Conditions for an energy difference from 2-RDM bounds: 6 electrons in 6 orbitals of the molecule C=CN=O with its C1–C2–N–O dihedral at 60°

The molecule C₂H₃NO (SMILES C=CN=O, with its heavy atoms numbered from the left), turned about its C2–N bond so that the dihedral C1–C2–N–O is 60° (from 180°). Bond lengths in Å: C1–C2 1.33; C2–N 1.39; C1–H6 1.08. We keep 6 electrons in 6 localized RHF/cc-pVDZ orbitals, and freeze the other 24. Filled in the mean field: 1 = σ(C2–N), 2 = σ(C1–H6), 3 = π(C1–C2). Empty: 4 = π*(C1–C2), 5 = σ*(C1–H6), 6 = σ*(C2–N).

H = Σ h_pq E_pq + ½ Σ (pq|rs)(E_pq E_rs − δ_qr E_ps), where E_pq = a_p†a_q + b_p†b_q, and a and b annihilate up and down electrons. Our bounds are for this finite model, defined by these rounded integrals, with h_pq = h_qp, (pq|rs) = (qp|rs) = (rs|pq) and all others zero. Repulsion integrals under 6 were replaced by their mean field. All energies are in millihartree.
h11 = −2974, h22 = −2570, h33 = −2322, h44 = −2100, h55 = −1668, h66 = −1829, h12 = 57, h13 = 11, h14 = 6, h15 = −7, h16 = −115, h23 = 4, h25 = −211, h26 = 4, h34 = 12, h45 = −4, h46 = −2, h56 = 48
(11|11) = 813, (11|22) = 221, (11|33) = 379, (11|44) = 393, (11|55) = 226, (11|66) = 705, (22|22) = 704, (22|33) = 364, (22|44) = 400, (22|55) = 645, (22|66) = 238, (33|33) = 449, (33|44) = 460, (33|55) = 361, (33|66) = 394, (44|44) = 498, (44|55) = 397, (44|66) = 413, (55|55) = 646, (55|66) = 241, (66|66) = 676
(13|13) = 16, (14|14) = 16, (16|16) = 168, (23|23) = 16, (24|24) = 25, (25|25) = 153, (34|34) = 132, (35|35) = 11, (36|36) = 15, (45|45) = 18, (46|46) = 22
(11|12) = −7, (11|13) = −6, (11|14) = −6, (11|15) = 30, (11|16) = −60, (11|25) = 36, (11|26) = −22, (11|34) = −107, (11|56) = −8, (22|12) = 9, (22|15) = −15, (22|16) = 31, (22|25) = 8, (22|26) = 32, (22|34) = 108, (22|56) = 14, (33|12) = −8, (33|16) = 63, (33|25) = 71, (33|34) = −9, (33|56) = 8, (44|12) = −6, (44|16) = 72, (44|25) = 87, (44|56) = 12, (55|12) = 7, (55|15) = −15, (55|16) = 30, (55|26) = 28, (55|34) = 105, (55|56) = 14, (66|12) = −8, (66|14) = −6, (66|15) = 23, (66|16) = −23, (66|25) = 39, (66|26) = −20, (66|34) = −110
(12|16) = −7, (12|25) = −6, (13|14) = −14, (13|36) = 12, (13|46) = −16, (14|36) = −14, (14|46) = 17, (15|16) = −6, (15|34) = −7, (16|25) = 6, (16|34) = −34, (16|46) = −6, (16|56) = 11, (23|24) = 19, (23|35) = 11, (23|45) = 14, (24|35) = 14, (24|45) = 19, (25|34) = 35, (25|56) = 12, (26|34) = 14, (34|56) = 6, (35|45) = 14, (36|46) = −17

Let Δ be the energy of the lowest doublet with 5 electrons less that of the lowest singlet with 6, which is an ionization energy within these orbitals. The difference of two lower bounds only estimates Δ. A rigorous window takes each lower bound against the other state's upper bound, so its width is the sum of the two gaps. Which conditions narrow it? The variational 2-RDM (two-electron reduced density matrix) lower bound, or bootstrap, is a semidefinite program. Its unknowns are the one- and two-body moments (expectation values), and it minimizes ⟨H⟩ under conditions that the true state meets. The moments that it finds, the minimizer, need not be those of any state. They can be taken real, and averaged over spin rotations. For an open shell, averaging over rotations makes the program smaller but the bound weaker. We start with the sum rules ⟨N⟩ = 6, ⟨E_pq N⟩ = 6⟨E_pq⟩ and ⟨S²⟩ = 0 for the singlet, or ⟨N⟩ = 5, ⟨E_pq N⟩ = 5⟨E_pq⟩ and ⟨S²⟩ = ¾ for the doublet, and with ⟨O†O⟩ ≥ 0 for every O that removes two electrons (the P condition), adds two (Q) or moves one (G). At each step we try further conditions, going on to larger ones, up to a limit, if none gains much. We shortlist them by their results, and from that list keep for both states the cheapest that narrows the window at least three quarters as much as the best. Where a cost differs between the states we give the larger.

For orbital 1, say, n1 = E11, m1 = 2 − n1, q1 = n1 − 1, S1 is its spin, and z1 and s1 project on zero and single occupation. Numbers are computed in floating point unless they are called proved. Proved bounds are rounded outwards. Unproved energies and gains can be off by 1 in their last digit, as we round them so that they add up. Working uses the printed numbers, an expectation value given without working uses the unrounded moments, and a 0 may be a small number rounded.

The upper bounds come from trial states. Their main configurations are given as the number of electrons in each orbital, with their weights rounded down.
With 6 electrons, the lowest singlet eigenvector is at −10029.170, with 222000 95.1%, 220200 3.2%, 202020 0.69%, 022002 0.51%, 211110 0.16%, 121101 0.11%.
With 5 electrons, the lowest doublet eigenvector is at −9596.895, with 221000 97.3%, 211010 0.70%, 201020 0.62%, 021002 0.52%, 121001 0.36%, 220100 0.11%.
They put Δ at 432.275.

Step 1. P, Q and G leave gaps of 4.197 and 4.587. So the difference of the two lower bounds has an error of −0.390, and the window on Δ has width 8.784.

We look at the singlet. We show a few of the moments, rounded, in units of 10⁻⁴. We mostly pick ones that differ a lot from the trial state's, or that a test below depends on.
moment | meaning | trial state | minimizer
z2 | σ(C1–H6) empty | 75 | 90
m1m2 | holes in σ(C2–N) times holes in σ(C1–H6) | 2 | 116
m1n5 | holes in σ(C2–N) times electrons in σ*(C1–H6) | 4 | 114
m2n6 | holes in σ(C1–H6) times electrons in σ*(C2–N) | 4 | 107
S2·S4 | spin correlation of σ(C1–H6) and π*(C1–C2) | 2 | 6
E52² | a pair from σ(C1–H6) to σ*(C1–H6) | −1703 | −1811
E62E43 | electrons from σ(C1–H6) to σ*(C2–N) and from π(C1–C2) to π*(C1–C2) | −243 | −837
Against the trial state, the minimizer changes the terms of H that move no electrons by +4.57. Among the others, it saves most on moving a pair from σ(C1–H6) to σ*(C1–H6) (−1.66), then two electrons from σ(C1–H6) and π(C1–C2) to π*(C1–C2) and σ*(C2–N) (−1.66), then a pair from σ(C2–N) to σ*(C2–N) (−1.48).
With K = n4 + n5 + n6 electrons excited, ⟨K(K − 1)⟩/⟨K⟩ would be 1 for double excitations alone. It is 1.04 in the trial state and 1.54 in the minimizer, whose excitations come in larger bunches.

To find the numbered tests, we scan thousands of simple inequalities at the minimizer, and pick a few that it breaks, favouring short ones with a large estimated gain.

(1) W = S2·S3 − 2 S2·S4 vanishes unless σ(C1–H6) has an unpaired electron. If only orbital 3 has one too, W ≥ −¾, and if only 4 has, W ≥ −½. If both have, W is −¼ in the quartet and ¼ ± ½√7 in the doublets. So, rounding down, W ≥ −(9/8) s2.
⟨(9/8) s2 + S2·S3 − 2 S2·S4⟩ = (9/8)(6) + (−8) − 2(6) = −13.25, which is impossible. The trial state gives 5.3. Mixing in 13.25/18.55 ≈ 71% of the trial state would repair it, so alone it can close at most that much of the gap.

We look at the doublet.
moment | meaning | trial state | minimizer
m1m2 | holes in σ(C2–N) times holes in σ(C1–H6) | 4 | 149
m2n6 | holes in σ(C1–H6) times electrons in σ*(C2–N) | 5 | 144
S3·S5 | spin correlation of π(C1–C2) and σ*(C1–H6) | 11 | 39
S3·S6 | spin correlation of π(C1–C2) and σ*(C2–N) | 7 | 24
E62E43 | electrons from σ(C1–H6) to σ*(C2–N) and from π(C1–C2) to π*(C1–C2) | −172 | −696
Against the trial state, the minimizer changes the terms of H that move no electrons by +5.31. Among the others, it saves most on moving two electrons from σ(C1–H6) and π(C1–C2) to π*(C1–C2) and σ*(C2–N) (−1.47), then two electrons from σ(C2–N) and π(C1–C2) to π*(C1–C2) and σ*(C2–N) (−1.17), then a pair from σ(C2–N) to σ*(C2–N) (−1.17).

(2) The spin of π(C1–C2) can couple to σ*(C1–H6) only while that holds one electron, and S3·S5 is −¾ in a singlet and ¼ in a triplet. So S3·S5 ≤ ¼ s5.
⟨¼ s5 − S3·S5⟩ = ¼(90) − 39 = −16.5, which is impossible. The trial state gives 9.8.

Erdahl's T2 condition is ⟨O†O + OO†⟩ ≥ 0 for any sum O of products of a creator followed by two annihilators. The three-body terms cancel.
(3) This tests the amplitude for moving two electrons from π(C1–C2) and σ*(C1–H6) to π*(C1–C2) and σ*(C2–N) with the T2 operators u = E36a1, v = E35a2 and w = E45a1, writing (u,v) for ⟨u†v + vu†⟩.
(u,u) = ⟨½ m1 + ½ n6 + ½ m1q3 − ½ m1n6 − ½ q3n6 − 2 S3·S6⟩ = ½(178) + ½(172) + ½(−29) − ½(303) − ½(−30) − 2(24) = −24, which is already impossible
(v,v) = ⟨½ m2 + ½ n5 + ½ m2q3 − ½ m2n5 − ½ q3n5 − 2 S3·S5⟩ = ½(255) + ½(228) + ½(−56) − ½(379) − ½(−48) − 2(39) = −30, which is already impossible
(w,w) = ⟨n5 + ½ m1n4 − ½ m1n5 − ½ n4n5 − 2 S4·S5⟩ = 228 + ½(78) − ½(114) − ½(62) − 2(−10) = 199
(u,v) = ⟨½ E12E65⟩ = ½(−5) = −2.5
(u,w) = ⟨E63E45⟩ = 53
(v,w) = ⟨−½ E21E43⟩ = −½(−2) = 1
For O = 5u + 2v − w, (O,O) = 25(−24) + 4(−30) + 199 + 20(−2.5) − 10(53) − 4(1) = −1105, which is impossible. The trial state gives 605.

T2′ extends T2 by letting each of its two squares add its own single annihilators, on any of the same orbitals, to O. Braces limit O to some orbitals. Three sets in braces give the orbitals for each of O's three factors. Doublet or quartet limits O to that spin. We can ask that a few orbitals have a positive reduced density matrix, with only the electron numbers and spins that the other orbitals can complete. Its higher moments are new unknowns, shared with any other condition on those orbitals.
A condition's cost is its number of Lagrange multipliers: one for an equation or inequality, and r(r + 1)/2 for each spin block with r rows, which makes 2034 for P, Q and G. Its gain is the rise in the bound when we add it and solve again.
To search for good orbitals for a type of condition, we estimate the gains of many choices for one state, solve with up to three of the most promising, and list the best for that state. Other candidates may just take the orbitals of a numbered test. In all we solve with 18 conditions, and list 10.
condition | cost | singlet's gain | doublet's gain | error | width
(1) alone | 1 | 0.072 | 0.000 | −0.462 | 8.712
(3) with any coefficients | 6 | 0.067 | 0.135 | −0.322 | 8.582
(2) for every choice of orbitals | 30 | 0.101 | 0.111 | −0.380 | 8.572
quartet T2 on {1,3,6} | 45 | 0.018 | 0.144 | −0.264 | 8.622
doublet T2 on {3}†{5,6}{1,2,6} | 66 | 0.127 | 0.270 | −0.247 | 8.387
T2′ on {3,6} | 81 | 0.005 | 0.012 | −0.383 | 8.767
density matrix of {2,3,4} | 105 | 0.351 | 0.374 | −0.367 | 8.059
doublet T2 on {3,4}†{2,5}{2,5,6} | 136 | 0.980 | 0.229 | −1.141 | 7.575
T2 on {3,4}†{1,2}{5,6} | 172 | 0.234 | 0.344 | −0.280 | 8.206
density matrices of {1,2,6} and {1,3,6} | 210 | 0.858 | 1.133 | −0.115 | 6.793
We keep the density matrices of {1,2,6} and {1,3,6}, and the gaps become 3.339 and 3.454.

Step 2. The doublet has the larger gap.
moment | meaning | trial state | minimizer
m1n4 | holes in σ(C2–N) times electrons in π*(C1–C2) | 11 | 69
m2n5 | holes in σ(C1–H6) times electrons in σ*(C1–H6) | 337 | 381
S3·S5 | spin correlation of π(C1–C2) and σ*(C1–H6) | 11 | 40
E41E63 | electrons from σ(C2–N) to π*(C1–C2) and from π(C1–C2) to σ*(C2–N) | 39 | 322
E42E53 | electrons from σ(C1–H6) to π*(C1–C2) and from π(C1–C2) to σ*(C1–H6) | 15 | −101

T1 is like T2, but for products of three annihilators. The negative eigenvalues of the whole T1 matrix, over spin orbitals, add up to −373 in those units, with most weight on products of the orbitals 235 (14%), 146 (10%), 245 (10%) and 225 (7%). Those of T2 add up to −2109, led by 4†25 (4%), 3†25 (4%), 4†56 (4%) and 4†16 (3%).

(4) This tests the spins and occupations of σ(C1–H6), π(C1–C2) and σ*(C1–H6) with the T2 operators u = E35a2 and v = E32a5.
(u,u) = ⟨½ m2 + ½ n5 + ½ m2q3 − ½ m2n5 − ½ q3n5 − 2 S3·S5⟩ = ½(254) + ½(228) + ½(−41) − ½(381) − ½(−31) − 2(40) = −34.5, which is already impossible
(v,v) = ⟨½ m2 + ½ n5 + ½ m2q3 − ½ m2n5 − ½ q3n5 − 2 S2·S3⟩ = ½(254) + ½(228) + ½(−41) − ½(381) − ½(−31) − 2(−21) = 87.5
(u,v) = ⟨−¼ m2 − ¼ n5 − ¼ m2q3 + ¼ m2n5 + ¼ q3n5 + S2·S3 − S2·S5 + S3·S5⟩ = −¼(254) − ¼(228) − ¼(−41) + ¼(381) + ¼(−31) + (−21) − (−54) + 40 ≈ 50
For O = 3u − v, (O,O) = 9(−34.5) + 87.5 − 6(50) = −523, which is impossible. The trial state gives 252.

We solve with 14 conditions, and list 7.
condition | cost | singlet's gain | doublet's gain | error | width
T2 on {3}†{2}{5} | 4 | 0.039 | 0.166 | +0.012 | 6.588
quartet T2 on {2,4,5} | 45 | 0.176 | 0.054 | −0.237 | 6.563
T2′ on {2,4} | 81 | 0.054 | 0.000 | −0.169 | 6.739
T2′ on {3,5} | 81 | 0.022 | 0.014 | −0.123 | 6.757
(4) for every choice of orbitals | 120 | 0.027 | 0.162 | +0.020 | 6.604
density matrices of {2,3,4} and {2,3,5} | 210 | 0.758 | 0.758 | −0.115 | 5.277
T1 on {2,3,4,5} | 220 | 1.437 | 0.977 | −0.575 | 4.379
We keep T1 on {2,3,4,5}, and the gaps become 1.902 and 2.477. The window is narrower, but the two errors cancel less well than before.

Step 3. The doublet has the larger gap.
moment | meaning | trial state | minimizer
m1m2 | holes in σ(C2–N) times holes in σ(C1–H6) | 4 | 53
m1n4 | holes in σ(C2–N) times electrons in π*(C1–C2) | 11 | 60
m2n6 | holes in σ(C1–H6) times electrons in σ*(C2–N) | 5 | 50
E41E63 | electrons from σ(C2–N) to π*(C1–C2) and from π(C1–C2) to σ*(C2–N) | 39 | 303
E42E53 | electrons from σ(C1–H6) to π*(C1–C2) and from π(C1–C2) to σ*(C1–H6) | 15 | −95

We solve with 30 conditions, and list 11. From a long list like this one we also drop some at random, but never the best of all for that state.
condition | cost | singlet's gain | doublet's gain | error | width
quartet T2 on {1,4,6} | 45 | 0.001 | 0.024 | −0.552 | 4.354
T2′ on {5,6} | 81 | 0.006 | 0.000 | −0.581 | 4.373
T2′ on {1,2} | 81 | 0.000 | 0.000 | −0.575 | 4.379
doublet T2 on {1,6}†{1,6}{3,4} | 136 | 0.655 | 0.170 | −1.060 | 3.554
T1 on {1,3,4,6} | 220 | 0.649 | 0.456 | −0.768 | 3.274
density matrices of {1,4,6}, {1,5,6} and {2,3,5} | 315 | 0.304 | 0.399 | −0.480 | 3.676
quartet T2 on {1,2,4}†{1,4,5,6}{2,4,5,6} | 465 | 0.205 | 0.160 | −0.620 | 4.014
T2′ on {1,4,6} | 606 | 0.004 | 0.076 | −0.503 | 4.299
T1 on {1,2,3,4,6} | 875 | 0.989 | 0.751 | −0.813 | 2.639
doublet T2 on {1,3,4,6}†{1,6}{1,3,4} | 990 | 0.686 | 0.373 | −0.888 | 3.320
quartet T2 on {1,2,3,4,6}†{1,6}{2,3,4,5,6} | 1035 | 1.111 | 0.560 | −1.126 | 2.708
We keep T1 on {1,2,3,4,6}, and the gaps become 0.913 and 1.726. The window is narrower, but the two errors cancel less well than before.

Step 4. The doublet has the larger gap.
moment | meaning | trial state | minimizer
m1m2 | holes in σ(C2–N) times holes in σ(C1–H6) | 4 | 51
m1n5 | holes in σ(C2–N) times electrons in σ*(C1–H6) | 4 | 41
m2n6 | holes in σ(C1–H6) times electrons in σ*(C2–N) | 5 | 39
E41E63 | electrons from σ(C2–N) to π*(C1–C2) and from π(C1–C2) to σ*(C2–N) | 39 | 158
E42E53 | electrons from σ(C1–H6) to π*(C1–C2) and from π(C1–C2) to σ*(C1–H6) | 15 | −80

We solve with 20 conditions, and list 9.
condition | cost | singlet's gain | doublet's gain | error | width
density matrix of {1,5,6} | 105 | 0.100 | 0.070 | −0.843 | 2.469
density matrices of {1,5,6}, {2,3,5} and {2,4,5} | 315 | 0.102 | 0.133 | −0.782 | 2.404
doublet T2 on {3,4}†{1,2,5,6}{1,2,5,6} | 528 | 0.137 | 0.068 | −0.882 | 2.434
T2′ on {1,5,6} | 606 | 0.031 | 0.033 | −0.811 | 2.575
doublet T2 on {2,3,4,5}†{3,5}{2,3,4,5} | 1176 | 0.003 | 0.187 | −0.629 | 2.449
density matrices of {1,2,5,6} and {2,3,4,5} | 1720 | 0.650 | 1.045 | −0.418 | 0.944
all of T1 | 2695 | 0.556 | 0.616 | −0.753 | 1.467
T2′ on {2,3,4,5} | 2928 | 0.041 | 0.384 | −0.470 | 2.214
T2 on {1,2,3,5,6}†{1,5,6}{1,2,5,6} | 3315 | 0.142 | 0.159 | −0.796 | 2.338
We keep the density matrices of {1,2,5,6} and {2,3,4,5}, and the gaps become 0.263 and 0.681.

For comparison, P, Q and G would leave 0.387 and 1.298 with all of T1 at a cost of 2695, or 0.033 and 0.053 with all of T2′ at a cost of 30201.

For the member of the multiplet with Sz = S, which S₊ annihilates, instead of the average over rotations, P, Q and G alone would cost 5772 and leave an energy gap of 1.702 for the doublet.

For the conditions that we kept, the Lagrange multipliers write H as a constant plus terms with nonnegative expectation values (a sum-of-squares certificate, too long to print). Rounding them and the trial states, checking in exact arithmetic and rounding the result outwards proves −10029.434 ≤ E(singlet) ≤ −10029.169 and −9597.577 ≤ E(doublet) ≤ −9596.895.
So 431.592 ≤ Δ ≤ 432.539.